Bounds on the magnetization curve of the spin-1/2 Heisenberg antiferromagnet on a bond-depleted body-centred cubic lattice, J = (1, 1/4, 1/3)

Spins 1/2 sit on an infinite body-centred cubic lattice with 3/8 of its bonds removed. Its 3D cell has four sites (A1, A2, B1, B2), and A2(0,1,0) is A2 shifted by (0,1,0) cells. Each cell's ten bonds form three symmetry classes:
class 1, J₁ = 1: A1–A2, A1–A2(0,1,0) (making chains)
class 2, J₂ = 1/4: A1–B1(0,1,1), A1–B2(1,0,−1), A2–B1, A2–B2 (making chains)
class 3, J₃ = 1/3: A1–B1(−1,1,1), A1–B2(0,0,−1), A2–B1(1,0,0), A2–B2(1,0,0) (making chains)
H = Σ J Sᵢ·Sⱼ − h Σ Sᶻᵢ counts each bond once, with ħ = 1. Bound the ground-state energy per site e at every h ≥ 0, and the field h* at which all spins become polarized.

Decimal bounds and ranges are rounded outwards (lower ends down, upper ends up). Gaps and the trial energy's size come from the rounded bounds.

Let c₁, c₂, c₃ be the mean of ⟨S·S⟩ over each class, and m that of ⟨Sᶻ⟩, which by site letter is m = (1/2)m(A) + (1/2)m(B). Then e = (1/2)c₁ + (1/4)c₂ + (1/3)c₃ − hm. A piece with total spin T has Tᶻ ≤ T, so any rising line under its levels, plotted against T, is an operator inequality in Tᶻ. Averaged over the piece's symmetry copies, it holds for these means in any state. S₁, S₂, … are a piece's spins as listed, and a sum of spins shares its letter with its quantum number.

The bond A1–A2 has levels −3/4, 1/4 at T = 0, 1, so c₁ ≥ max[−3/4, 2m(A) − 3/4].
The bond A1–B1(0,1,1) likewise gives c₂ ≥ max[−3/4, m(A) + m(B) − 3/4].
The bond A1–B1(−1,1,1) likewise gives c₃ ≥ max[−3/4, m(A) + m(B) − 3/4].
(a) On the three-arm star {A1, A2, A2(0,1,0), B2(0,0,−1)}, K = S₂+S₃+S₄ and T = S₁+K give S₁·K = (1/2)T(T+1) − (1/2)K(K+1) − 3/8. Its lowest level for each T is −3/4, −5/4, 3/4 at T = 0, 1, 2, and Tᶻ averages to 3m(A) + m(B). So
  2c₁ + c₃ ≥ max[−5/4, 6m(A) + 2m(B) − 13/4].
(b) On the four-arm star {A1, B2(0,0,−1), B1(0,1,1), B2(1,0,−1), B1(−1,1,1)}, K = S₂+S₃+S₄+S₅ and T = S₁+K give S₁·K = (1/2)T(T+1) − (1/2)K(K+1) − 3/8. Its lowest level for each T is −1, −3/2, 1 at T = 1/2, 3/2, 5/2, and Tᶻ averages to m(A) + 4m(B). So
  2c₂ + 2c₃ ≥ max[−3/2, (5/2)m(A) + 10m(B) − 21/4].
(c) On the six-arm star {A1, A2, A2(0,1,0), B2(0,0,−1), B1(0,1,1), B2(1,0,−1), B1(−1,1,1)}, K = S₂+…+S₇ and T = S₁+K give S₁·K = (1/2)T(T+1) − (1/2)K(K+1) − 3/8. Its lowest level for each T is −1, −3/2, −2, 3/2 at T = 1/2, 3/2, 5/2, 7/2, and Tᶻ averages to 3m(A) + 4m(B). So
  2c₁ + 2c₂ + 2c₃ ≥ max[−2, (21/2)m(A) + 14m(B) − 43/4].

Minimizing e under these, with c₁ ≤ 1/4, c₂ ≤ 1/4, c₃ ≤ 1/4, |m(A)| ≤ 1/2 and |m(B)| ≤ 1/2, gives a broken line:
h | optimal c₁, c₂, c₃ | optimal m(A), m(B) | e ≥
0 to 1/6 | −3/4, −1/2, 1/4 | 0, 1/4 | −5/12 − (1/8)h
1/6 to 2/3 | −1/2, −1/4, −1/4 | 1/8, 3/8 | −19/48 − (1/4)h
2/3 to 253/96 | −43/84, −19/84, −19/84 | 5/42, 17/42 | −391/1008 − (11/42)h
253/96 to 67/24 | −11/20, 3/20, −3/20 | 1/10, 1/2 | −23/80 − (3/10)h
above 67/24 | 1/4, 1/4, 1/4 | 1/2, 1/2 | 13/48 − (1/2)h
As e is concave in h, and its slope is at least −1/2, only the corners need proof, each by a positive combination of the inequalities:
  h = 0: e = (1/12)c₁ + (1/12)(2c₁ + c₃) + (1/4)(c₁ + c₂ + c₃) ≥ −1/16 − 5/48 − 1/4 = −5/12
  h = 1/6: e = (1/12)(c₂ − m(A) − m(B)) + (1/6)(2c₁ + c₃) + (1/6)(c₁ + c₂ + c₃) ≥ −1/16 − 5/24 − 1/6 = −7/16
  h = 2/3: e = (1/4)(c₂ − m(A) − m(B)) + (1/12)(c₃ − m(A) − m(B)) + (1/4)(2c₁ + c₃) ≥ −3/16 − 1/16 − 5/16 = −9/16
  h = 253/96: e = (15/32)(c₁ − 2m(A)) + (13/192)(c₃ − m(A) − m(B)) + (1/64)(2c₁ + c₃) + (1/16)(4c₂ + 4c₃ − 5m(A) − 20m(B)) ≥ −45/128 − 13/256 − 5/256 − 21/32 = −69/64
  h = 67/24: e = (1/16)(−m(B)) + (1/2)(c₁ − 2m(A)) + (1/12)(c₃ − m(A) − m(B)) + (1/16)(4c₂ + 4c₃ − 5m(A) − 20m(B)) ≥ −1/32 − 3/8 − 1/16 − 21/32 = −9/8

Trial states give upper bounds. In the cone state the spins have azimuth 0° at A1, 180° at A2, 0° at B1, 0° at B2, advancing by 0°, 0° and 180° per cell along the axes, and one polar angle θ. So e ≤ −(13/48) sin²θ + (13/48) cos²θ − (1/2)h cos θ, which is least at cos θ = (6/13)h, up to 1.
State 1 has all spins up: c₁ = 1/4, c₂ = 1/4, c₃ = 1/4 and m = 1/2, so e ≤ 13/48 − (1/2)h.

The pieces are added one at a time below. Gaps are relative to 0.270, the size of the trial energy at h = 0. The last column is what the inequalities allow once e is at most the trial energy, before that is rounded.
h | e ≥ from bonds | with (a) | with (b) | with (c) | e ≤ | gap | m over its saturated value
0 | −0.813 | −0.563 | −0.500 | −0.417 | −0.270 (cone) | 54% | ≤ 0.62
0.5 | −0.813 | −0.563 | −0.532 | −0.521 | −0.299 (cone) | 82% | ≤ 0.73
1 | −0.813 | −0.663 | −0.650 | −0.650 | −0.386 (cone) | 98% | ≤ 0.83
1.5 | −0.896 | −0.813 | −0.781 | −0.781 | −0.530 (cone) | 93% | 0.15 to 0.93
2 | −1.021 | −0.963 | −0.912 | −0.912 | −0.732 (cone) | 67% | 0.32 to 1.00
2.5 | −1.146 | −1.113 | −1.043 | −1.043 | −0.979 (state 1) | 24% | 0.46 to 1.00

Above h = 67/24 the lower bound equals the polarized state's energy, so h* ≤ 67/24. The cone is lower than that state up to h = 13/6. Small tilts εu, with u = 4, −4, 1, 1 on A1, A2, B1, B2 and reversed with each step along the third axis, do better. As Σ(uᵢ − uⱼ)² is 128, 100 and 100 by class, they change a cell's energy by ε²/2 times hΣSᵢuᵢ² − ΣJSᵢSⱼ(uᵢ − uⱼ)² = 17h − 559/12, which is negative for h < 559/204. So 2.740 ≤ h* ≤ 2.792.